Intermediate Hamiltonians for a power-law potential in two dimensions

In the continuum in two dimensions, H = −∇² + V(r) (ħ = 1, mass ½), with V(r) = r^(5/2). Bound the lowest level E with |m| = 1 and with |m| = 2, by splitting off a solvable harmonic Hamiltonian H₀ and projecting the rest on N functions. Errors, in brackets, are relative to the kinetic energy.

Bounds are rounded outwards (lower ones down, upper ones up). Errors come from the printed numbers.

Write H = H₀ + W with W > 0. By Cauchy–Schwarz, W ≥ Σ|i⟩(B⁻¹)ᵢⱼ⟨j| for any N functions, where Bᵢⱼ = ⟨i|1/W|j⟩. Bazley takes H₀'s lowest eigenstates, so the levels are bounded below by those of an N×N matrix, but capped at the first level of H₀ that is left out. Ritz's upper bound uses ⟨i|W|j⟩ in place of B⁻¹. Integrals and eigenvalues are enclosed in interval arithmetic, and errors are measured from the middle of a validated node count's interval. The tables give that matrix's lowest eigenvalue, the cap, and the resulting bounds.

For |m| = 1, 4.42492654 < E < 4.42492655, with a kinetic energy near 2.46, and the next level is between 9.619568 and 9.619569, with a kinetic energy near 5.34. The base potential r² − 0.1 leaves W = 0.1 − r² + r^(5/2). H₀'s levels begin 3.9, 7.9 and 11.9, and its first two reduced radial functions are r^(3/2) e^(−r²/2) and (1 − r²/2)r^(3/2) e^(−r²/2). In the first, ⟨1/W⟩ ≈ 9.92741, whose inverse 0.100731 replaces ⟨W⟩ ≈ 0.649257. For N = 2, with normalized functions, B ≈ [[9.927412, 8.780095], [8.780095, 9.504646]] and B⁻¹ ≈ [[0.550468, −0.508506], [−0.508506, 0.574953]].
N | matrix's lowest | cap | lower | Ritz | lower, next level
1 | 4.001 | 7.9 | 4.00 (17%) | 4.55 (5.1%) | 7.90 (32%)
2 | 4.3872 | 11.9 | 4.387 (1.5%) | 4.4260 (0.044%) | 8.53 (20%)
3 | 4.4023 | 15.9 | 4.402 (0.93%) | 4.42560 (0.027%) | 9.551 (1.3%)
4 | 4.41992 | 19.9 | 4.4199 (0.20%) | 4.42511 (0.0075%) | 9.573 (0.87%)
6 | 4.424581 | 27.9 | 4.42458 (0.014%) | 4.4249318 (0.00021%) | 9.6142 (0.10%)

Lowering the base to r² − 6.1 makes W more nearly constant, but lowers the caps. In its lowest state, ⟨1/W⟩ ≈ 0.1523844, whose inverse 6.56235 replaces ⟨W⟩ ≈ 6.64926. For N = 2, with normalized functions, B ≈ [[0.15238436, 0.015402386], [0.015402386, 0.12900952]] and B⁻¹ ≈ [[6.642511, −0.7930463], [−0.7930463, 7.846047]].
N | matrix's lowest | cap | lower | Ritz | lower, next level
1 | 4.4624 | 1.9 | 1.90 (103%) | 4.55 (5.1%) | 1.90 (145%)
2 | 4.424331 | 5.9 | 4.42433 (0.024%) | 4.4260 (0.044%) | 5.90 (70%)
3 | 4.424346 | 9.9 | 4.42434 (0.024%) | 4.42560 (0.027%) | 9.6179 (0.031%)
4 | 4.4247196 | 13.9 | 4.42471 (0.0088%) | 4.42511 (0.0075%) | 9.61866 (0.017%)
6 | 4.4249153 | 21.9 | 4.424915 (0.00047%) | 4.4249318 (0.00021%) | 9.61929 (0.0052%)
The cap sets the lower bound on E at N = 1.
The lowered base gives the better lower bound on E at N = 2, 3, 4 and 6.

For |m| = 2, 6.87898974 < E < 6.87898976, with a kinetic energy near 3.82, and the next level is between 12.267932 and 12.267933, with a kinetic energy near 6.82. With the base r² − 0.1, H₀'s levels begin 5.9, 9.9 and 13.9, and its first two reduced radial functions are r^(5/2) e^(−r²/2) and (1 − r²/3)r^(5/2) e^(−r²/2). In the first, ⟨1/W⟩ ≈ 3.71895, whose inverse 0.268893 replaces ⟨W⟩ ≈ 1.24254. For N = 2, with normalized functions, B ≈ [[3.718947, 3.828543], [3.828543, 5.150355]] and B⁻¹ ≈ [[1.14550, −0.851515], [−0.851515, 0.827139]].
N | matrix's lowest | cap | lower | Ritz | lower, next level
1 | 6.169 | 9.9 | 6.16 (19%) | 7.15 (7.1%) | 9.90 (35%)
2 | 6.8581 | 13.9 | 6.858 (0.55%) | 6.8851 (0.16%) | 10.91 (20%)
3 | 6.8582 | 17.9 | 6.858 (0.55%) | 6.87943 (0.012%) | 12.10 (2.5%)
4 | 6.872898 | 21.9 | 6.8728 (0.16%) | 6.87924 (0.0066%) | 12.235 (0.48%)
6 | 6.878699 | 29.9 | 6.87869 (0.0078%) | 6.8789971 (0.00019%) | 12.2611 (0.10%)

Lowering the base to r² − 6.1 makes W more nearly constant, but lowers the caps. In its lowest state, ⟨1/W⟩ ≈ 0.1414932, whose inverse 7.06748 replaces ⟨W⟩ ≈ 7.24254. For N = 2, with normalized functions, B ≈ [[0.14149323, 0.019783465], [0.019783465, 0.11986836]] and B⁻¹ ≈ [[7.234419, −1.193992], [−1.193992, 8.539545]].
N | matrix's lowest | cap | lower | Ritz | lower, next level
1 | 6.9675 | 3.9 | 3.90 (78%) | 7.15 (7.1%) | 3.90 (123%)
2 | 6.878081 | 7.9 | 6.87808 (0.024%) | 6.8851 (0.16%) | 7.90 (64%)
3 | 6.878542 | 11.9 | 6.87854 (0.012%) | 6.87943 (0.012%) | 11.90 (5.4%)
4 | 6.878724 | 15.9 | 6.87872 (0.0071%) | 6.87924 (0.0066%) | 12.26704 (0.013%)
6 | 6.8789768 | 23.9 | 6.878976 (0.00036%) | 6.8789971 (0.00019%) | 12.26756 (0.0055%)
The cap sets the lower bound on E at N = 1.
The lowered base gives the better lower bound on E at N = 2, 3, 4 and 6.